Bounds on the charge gap of a C₁₃H₇ radical with three pentagons and one hexagon in the Hubbard model

The molecule is C₁₃H₇, with the SMILES [CH]1C2=C3C(=Cc4cccc1c43)C=C2. Its 13 carbons, numbered in that order, have one π orbital each, and the 16 bonds are 1–2–…–11, 12–13, 1–10, 2–13, 3–11, 4–12 and 6–11. The Hamiltonian is H = −t Σ hᵢⱼ + U Σ nᵢ↑nᵢ↓, where hᵢⱼ = Σσ (c†ᵢσ cⱼσ + h.c.) hops along a bond. Here t = 1 and U = 4, so energies are in units of t.

E(N) is the lowest energy of this finite lattice model with N π electrons and any spin. We bound Δ = E(14) + E(12) − 2E(13), the model's ionization energy less its electron affinity.

Bounds are rounded outwards (lower ones down, upper ones up). Differences and percentages come from the printed numbers.

The Hückel levels are −2.6024, −1.8782, −1.6825, −1.2030, −0.8308, −0.5192, −0.3444, 0.2846, 1.2242, 1.3097, 1.9190, 2.0575 and 2.2654, so 13 free electrons leave an open shell, with one in the orbital at −0.3444. Atom by atom, the frontier orbital is (0.42, 0.24, 0.03, 0.24, 0.42, −0.10, 0.02, 0.10, 0.02, −0.10, −0.47, −0.37, −0.37) at −0.3444.

energy | N = 12 | N = 13 | N = 14 | second difference
free electrons | −17.4322 | −17.7766 | −18.1210 | 0.0000
least interaction energy | 0 | 0 | 4 | 4
best determinant found (upper bounds) | −7.903 | −6.664 | −4.113 | 1.312
matrix-product state (upper bounds) | −9.582 | −8.291 | −6.135 | 0.865

To prove Δ > 0, lower bounds on E(12) and E(14) must add up to more than 2×(−8.291) = −16.582. For each N we minimize ⟨H⟩ over moments for which ⟨A†B⟩ is a positive semidefinite matrix and ⟨A†(Σnᵢ − N)⟩ = 0, averaging over the symmetry (1↔5, 2↔4, 6↔10, 7↔9, 12↔13), and verify the dual solution in interval arithmetic. For N = 13 every multiplet has a member with total Sᶻ = ½, so that is fixed too. Rung 0 draws A and B from 1, cᵢσ, nᵢ, nᵢ↑nᵢ↓, cᵢ↑cᵢ↓ and the spins Sᵢ, and each later rung adds a family, all together with adjoints, spin-rotated images and i ↔ j.

rung | added | most moments | seconds | E(12) ≥ | E(13) ≥ | E(14) ≥ | Δ ≥ | Δ ≤
0 | – | 568 | 1.0 | −17.357 | −17.645 | −14.102 | −14.877 | 19.573
1 | nᵢ↓cᵢ↑ on the 13 atoms | 816 | 1.4 | −11.481 | −9.970 | −7.647 | −2.546 | 4.223
2 | Sᶻᵢcⱼ↑ + S⁻ᵢcⱼ↓ on the 16 bonds | 2032 | 12 | −10.632 | −9.143 | −6.915 | −0.965 | 2.569
3 | c†ᵢσ cⱼσ′ and cᵢσ cⱼσ′ on the 16 bonds | 3792 | 52 | −10.593 | −9.081 | −6.868 | −0.879 | 2.445

No rung decides the sign of Δ, which the trial states put at 0.865. The last brackets on the three energies are 1.011, 0.790 and 0.733 wide, which makes that on Δ 3.324 wide, or 384% of the trial states' |Δ|.

Rung 2 gives these bounds when it is told less about the sector.

rung 2 with | E(12) ≥ | E(13) ≥ | E(14) ≥ | Δ ≥ | Δ ≤
no condition on Sᶻ | −10.632 | −9.196 | −6.915 | −0.965 | 2.675
only ⟨Σnᵢ⟩ = N | −10.632 | −9.196 | −6.915 | −0.965 | 2.675

These are some of the last rung's uncertified moments, with the symmetry-averaged trial states' in brackets.

moment | N = 12 | N = 13 | N = 14
⟨n₁⟩ | 0.918 (0.905) | 0.993 (0.984) | 1.071 (1.084)
⟨n₂⟩ | 0.922 (0.910) | 1.004 (1.005) | 1.095 (1.089)
⟨n₃⟩ | 0.925 (0.906) | 1.022 (0.988) | 1.137 (1.187)
⟨n₆⟩ | 0.921 (0.946) | 1.001 (1.004) | 1.077 (1.074)
⟨n₇⟩ | 0.927 (0.946) | 0.991 (0.997) | 1.043 (1.024)
⟨n₈⟩ | 0.934 (0.958) | 0.998 (1.000) | 1.049 (1.041)
⟨n₁₁⟩ | 0.914 (0.919) | 1.006 (1.010) | 1.109 (1.141)
Σ⟨nᵢ↑nᵢ↓⟩ | 0.997 (1.195) | 1.370 (1.454) | 2.072 (2.254)

For other values of U rung 2 gives:

U | E(12) | E(13) | E(14) | Δ ≥ | trial Δ | Δ ≤
1 | [−15.042, −14.776] | [−14.896, −14.708] | [−14.638, −14.507] | −0.264 | 0.133 | 0.509
2 | [−13.194, −12.639] | [−12.553, −12.081] | [−11.667, −11.323] | −0.699 | 0.200 | 1.144
8 | [−8.001, −6.544] | [−5.523, −4.681] | [−0.101, 1.087] | 1.260 | 3.905 | 5.589
16 | [−6.005, −4.586] | [−2.912, −2.405] | [9.986, 11.200] | 8.791 | 11.424 | 12.438